Delsarte–Yudin bounds for 122 particles on the sphere S⁵ with the Yukawa repulsion exp(−1.5r)/r

N = 122 classical particles lie on the unit sphere in ℝ⁶, and r is the chord between two. The energy E sums exp(−1.5r)/r over all 7381 pairs, and E₀ is its minimum.

Bounds are rounded outwards (lower ones down, upper ones up). Gaps come from the printed bounds, and shares of the gap are rounded so that they add up.

Write exp(−1.5r)/r as f(t), with t = x·y = 1 − r²/2. The zonal polynomials of S⁵ are P₁ = t, P₂ = (6t² − 1)/5, P₃ = (8t³ − 3t)/5, P₄ = (80t⁴ − 48t² + 3)/35, P₅ = (24t⁵ − 20t³ + 3t)/7, P₆ = (112t⁶ − 120t⁴ + 30t² − 1)/21, … By the addition theorem, each structure factor S_k = 1 + (1/61) Σ_pairs P_k(t) is a sum of squares. For h = Σ c_k P_k,
E = 7442 c₀ − 61 h(1) + Σ_pairs (f − h) + 61 Σ_(k≥1) c_k S_k,
so E₀ ≥ 7442 c₀ − 61 h(1) if h ≤ f and c₁, c₂, … ≥ 0.

Where should h touch f? The uniform moments are ⟨t^j⟩ = 0, 1/6, 0, 1/16, 0, 1/32, 0, 7/384, … If S₁ to S_m vanished, a particle's 121 partners would have Σ t^j = 122⟨t^j⟩ − 1 = −1, 58/3, −1, 53/8, −1, 45/16, −1, 235/192, … up to j = m. Rule m, the Gauss or Radau quadrature for these sums, puts w partners at each root t of a polynomial. As f's derivatives are nonnegative, its Hermite interpolant there is an h ≤ f. Each has c_k ≥ 0, and proves E₀ ≥ 61 Σ w f. The last column is the rule's own 1 + Σ w P_(m+1)(t), which no real configuration can make negative. All entries are calculated from the unrounded t and w.
m | polynomial | t (w) | f(t) | lower bound | S_(m+1)
1 | 121t + 1 | −0.008 (121) | 0.08368 | 617 | −23
2 | (t + 1)(72t − 11) | −1 (16.9), 0.153 (104.1) | 0.02489, 0.1090 | 717 | −25
3 | 69t² + 3t − 11 | −0.422 (58.46), 0.378 (62.54) | 0.04728, 0.1683 | 810.6 | −8.0
4 | (t + 1)(88t² − 16t − 11) | −1 (4.15), −0.274 (68.65), 0.456 (48.19) | 0.02489, 0.05714, 0.2005 | 835.0 | −7.9
5 | 152t³ + 24t² − 51t − 3 | −0.636 (23.67), −0.058 (64.19), 0.536 (33.14) | 0.03665, 0.07758, 0.2449 | 851.83 | −2.4
6 | (t + 1)(640t³ − 24t² − 192t + 3) | −1 (1.17), −0.537 (31.53), 0.016 (59.35), 0.559 (28.95) | 0.02489, 0.04110, 0.08686, 0.2604 | 855.04 | −0.71
7 | 360t⁴ + 280t³ − 132t² − 84t + 3 | −0.881 (3.08), −0.494 (32.6), 0.034 (57.14), 0.563 (28.18) | 0.02810, 0.04330, 0.08944, 0.2632 | 855.43 | 4.1
At m = 8, the rule has a root outside (−1, 1). Rule 7 has S₉ = 2.7, S₁₀ = −1.9, S₁₁ = 0.36, S₁₂ = 1.7, S₁₃ = 1.1.

For an explicit h of degree 5, round the nodes to −0.6, −0.6, −0.1, −0.1, 0.5, 0.5 (doubled where h is tangent). Calculated unrounded and shown to 6 decimals, f's divided differences are
order 0: 0.038202, 0.038202, 0.072869, 0.072869, 0.22313, 0.22313
order 1: 0.043972, 0.069334, 0.106815, 0.250435, 0.557825
order 2: 0.050724, 0.074963, 0.239366, 0.512318
order 3: 0.048478, 0.149458, 0.454919
order 4: 0.0918, 0.277692
order 5: 0.168993
h = 0.038202 + 0.043972(t + 0.6) + 0.050724(t + 0.6)² + 0.048478(t + 0.6)²(t + 0.1) + 0.0918(t + 0.6)²(t + 0.1)² + 0.168993(t + 0.6)²(t + 0.1)²(t − 0.5)
= 0.084618 + 0.129332t + 0.132396t² + 0.161788t³ + 0.243893t⁴ + 0.168993t⁵
= 0.121927 + 0.221688 P₁ + 0.232276 P₂ + 0.189135 P₃ + 0.106703 P₄ + 0.04929 P₅.
Here f − h = (t + 0.6)²(t + 0.1)²(t − 0.5)² f⁽⁶⁾(ξ)/720 ≥ 0, h(1) = 0.921019 and E₀ ≥ 851.1.

Rule 7 violates S₁₀ ≥ 0. Linear programs go further, with h ≤ f proved in interval arithmetic.
degree | k > 7 held at S_k ≈ 0 | nearest shells t (w) with w ≥ 0.01, uncertified | lower bound | next S_k ≤ −0.002 (k ≤ 24) | seconds
10 | 10 | −0.442 (28.09), 0.042 (55.62), 0.564 (27.98) | 855.50 | S₁₁ = −1.4 | 0.08
11 | 10, 11 | −0.237 (17.81), 0.063 (49.12), 0.565 (27.63) | 855.58 | – | 0.08

The best of 1000 numerical descents has, numerically, 17 kinds of site, with t from −0.999 to 0.626. Its verified energy gives 855.58 ≤ E₀ ≤ 856.71. Random positions average 953.53, so the correlation energy (the amount that the upper bound saves) is 96.82. Relative to the correlation energy, the gap is 248% at degree 1, 144% at 2, 48% at 3, 22% at 4, 5.0% at 5, 1.7% at 6, 1.3% at 7, 1.2% at 10 and 1.2% at 11.

Of the remaining gap of 1.13, Σ (f − h) supplies 49.6% (all shares are uncertified, and from unrounded values). Here the trial's pairs are assigned to the relaxed optimum's nearest shell in t:
r | partners, relaxed | partners, trial | share of gap
0.932 | 27.6 | 29.18 | 41.2%
1.369 | 49.1 | 53.03 | 5.9%
1.573 | 17.8 | 9.48 | 0.2%
1.770 | 25.1 | 28.34 | 2.1%
1.983 | 1.32 | 0.97 | 0.2%
The S_k supply 50.4%. Forbidding P_k at degree 11 adds the last column to the relative gap. A 0 means zero within the solvers' tolerance.
k | c_k | relaxed S_k | trial S_k | share of gap | loss
1 | 0.232 | 0 | 5.3×10⁻⁸ | under 0.1% | 547%
2 | 0.260 | 0 | 9.5×10⁻⁵ | 0.1% | 214%
3 | 0.230 | 0 | 0.00034 | 0.4% | 114%
4 | 0.167 | 0 | 0.0033 | 3.0% | 41%
5 | 0.0986 | 0 | 0.012 | 6.3% | 17%
6 | 0.0429 | 0 | 0.055 | 13.0% | 2.9%
7 | 0.0104 | 0 | 0.40 | 22.4% | 0.19%
8 | 0 | 4.7 | 4.3 | 0% | 0
9 | 0 | 1.0 | 0.49 | 0% | 0
10 | 0.00209 | 0 | 0.28 | 3.2% | 0.15%
11 | 0.00179 | 0 | 0.21 | 2.0% | 0.084%

No slack term can exceed the gap, so a ground state has every r ≥ 0.29 (by interval bounds on the last f − h; the trial's least is 0.865) and S₁ ≤ 1.13/(61c₁) ≤ 0.080, or |Σx| ≤ 3.2.